Free energy of the four-state Potts antiferromagnet on the triangular lattice

The infinite triangular lattice has a site at each integer (x,y). Bonds join sites that differ by (1,0), (0,1) or (1,−1). Each site has one of the colours a, b, c, d, and δᵢⱼ is 1 for equal colours and 0 otherwise. The Boltzmann weight has a factor (2/5)^δᵢⱼ for each bond. Z sums these weights on a box of N sites with free boundaries. Bound p = lim (ln Z)/N, which is −βf per site.

Bounds are rounded outwards (lower ones down, upper ones up). Gaps and percentages come from the printed numbers.

The best product state found is uniform. By Gibbs–Bogoliubov, p is at least any state's entropy plus its mean log weight, here ln 4 + (3/4) ln(2/5), so p ≥ 0.6990.

Order the sites by y, then x, and write the weight as a product of one factor W per site, which depends on that site and on a few earlier ones, its shield. Summing over the last site turns its W into a number R(shield), and so on backwards, so each site multiplies Z by between min R and max R. Moving a positive factor from some sites in one W to their translates in another leaves p unchanged, and can make R more even. Site 0 is the origin, and its shield is the first k of 1, 2, … = (−1,0), (1,−1), (0,−1), (2,−1), (3,−1), (−2,0), (4,−1), (−3,0). Shield states are listed up to permuting the colours.

With nothing moved, only the sites that interact with site 0 matter.
W = (2/5)^(δ₀₁ + δ₀₂ + δ₀₃), so R(aaa) = 8/125 + 3 = 383/125, R(aab) = R(aba) = R(abb) = 4/25 + 2/5 + 2 = 64/25, R(abc) = 3×2/5 + 1 = 11/5.
Hence 11/5 ≤ e^p ≤ 383/125, and 0.788 ≤ p ≤ 1.120.

At k = 3, move factors from 1,3 to 0,2 and 2,3 to 0,1.
W = (2/5)^(δ₀₁ + δ₀₂ + δ₀₃) · (8/7)^(δ₀₁ + δ₀₂ − δ₁₃ − δ₂₃), so R(aaa) = 0.0640 + 3×0.7656 ≈ 2.361, R(aab) = 0.209 + 0.400 + 2 = 2.609, R(aba) = R(abb) = 0.160 + 0.400 + 2×0.875 = 2.310, R(abc) = 2×0.457 + 0.400 + 1 = 2.314.
Hence, rounding outwards, 2.310 ≤ e^p ≤ 2.609, and 0.837 ≤ p ≤ 0.959.

At k = 4, move factors from 1,2 to 0,4; 1,3 to 0,2 and 2,3 to 0,1.
W = (2/5)^(δ₀₁ + δ₀₂ + δ₀₃) · (12/11)^(δ₀₄ − δ₁₂) · (11/10)^(δ₀₁ + δ₀₂ − δ₁₃ − δ₂₃), so R(aaaa) = 2.337, R(aaab) = 2.400, R(aaba) = 2.394, R(aabb) = 2.411, R(aabc) = 2.461, R(abaa) = R(abbb) = 2.393, R(abab) = R(abba) = 2.415, R(abac) = R(abbc) = 0.160 + 0.400 + 0.992 + 0.909 = 2.461, R(abca) = R(abcb) = 2.320, R(abcc) = 2×0.440 + 0.436 + 1 = 2.316, R(abcd) = 2.371.
Hence, rounding outwards, 2.316 ≤ e^p ≤ 2.461, and 0.839 ≤ p ≤ 0.901.

Next, arbitrary moved factors are optimized for each side separately, the lower one by a local search. The upper bound is then the Markov entropy decomposition, which replaces the entropy per site by that of a site given its shield. Gaps are relative to Δ = p − 0.6991, the gain over uniformly random states, which is 0.171 at the midpoint of the best bounds.
k | shield states | p ≥ | p ≤ | gap/Δ | time
3 | 5 | 0.838 | 0.952 | 67% | 0.06 s
4 | 15 | 0.854 | 0.884 | 18% | 0.06 s
5 | 51 | 0.854 | 0.879 | 15% | 0.07 s
6 | 187 | 0.8676 | 0.8719 | 2.5% | 0.1 s
7 | 715 | 0.8682 | 0.8719 | 2.2% | 0.2 s
8 | 2,795 | 0.86948 | 0.87006 | 0.34% | 2 s

Adding (−3,0) at k = 8 divides the gap by 6.4, while adding (4,−1) at k = 7 removes 14% of it. The Bethe approximation, 0.8987, lies 17% of Δ above the best upper bound. At k = 6, the upper bound is 1.120 with nothing moved, no better with one-site factors, 0.8786 with pairs, 0.8733 with triples and 0.8719 with four-site factors, as with all factors.

The local distribution that attains the k = 8 upper bound has, uncertified, ⟨δᵢⱼ⟩ = 0.140, against 0.250 in the product state. With the weight (2/5)^(δᵢⱼ) changed to w^(δᵢⱼ), w = 8/21 gives p ≤ 0.84988 and w = 21/50 gives p ≤ 0.89084. As p is convex in ln w, with slope 3⟨δᵢⱼ⟩, chords to p ≥ 0.86948 prove 0.133 ≤ ⟨δᵢⱼ⟩ ≤ 0.146, averaged over bonds. For the entropy s = p − 3⟨δᵢⱼ⟩ ln(2/5) that means 1.235 ≤ s ≤ 1.272, out of ln 4 = 1.386.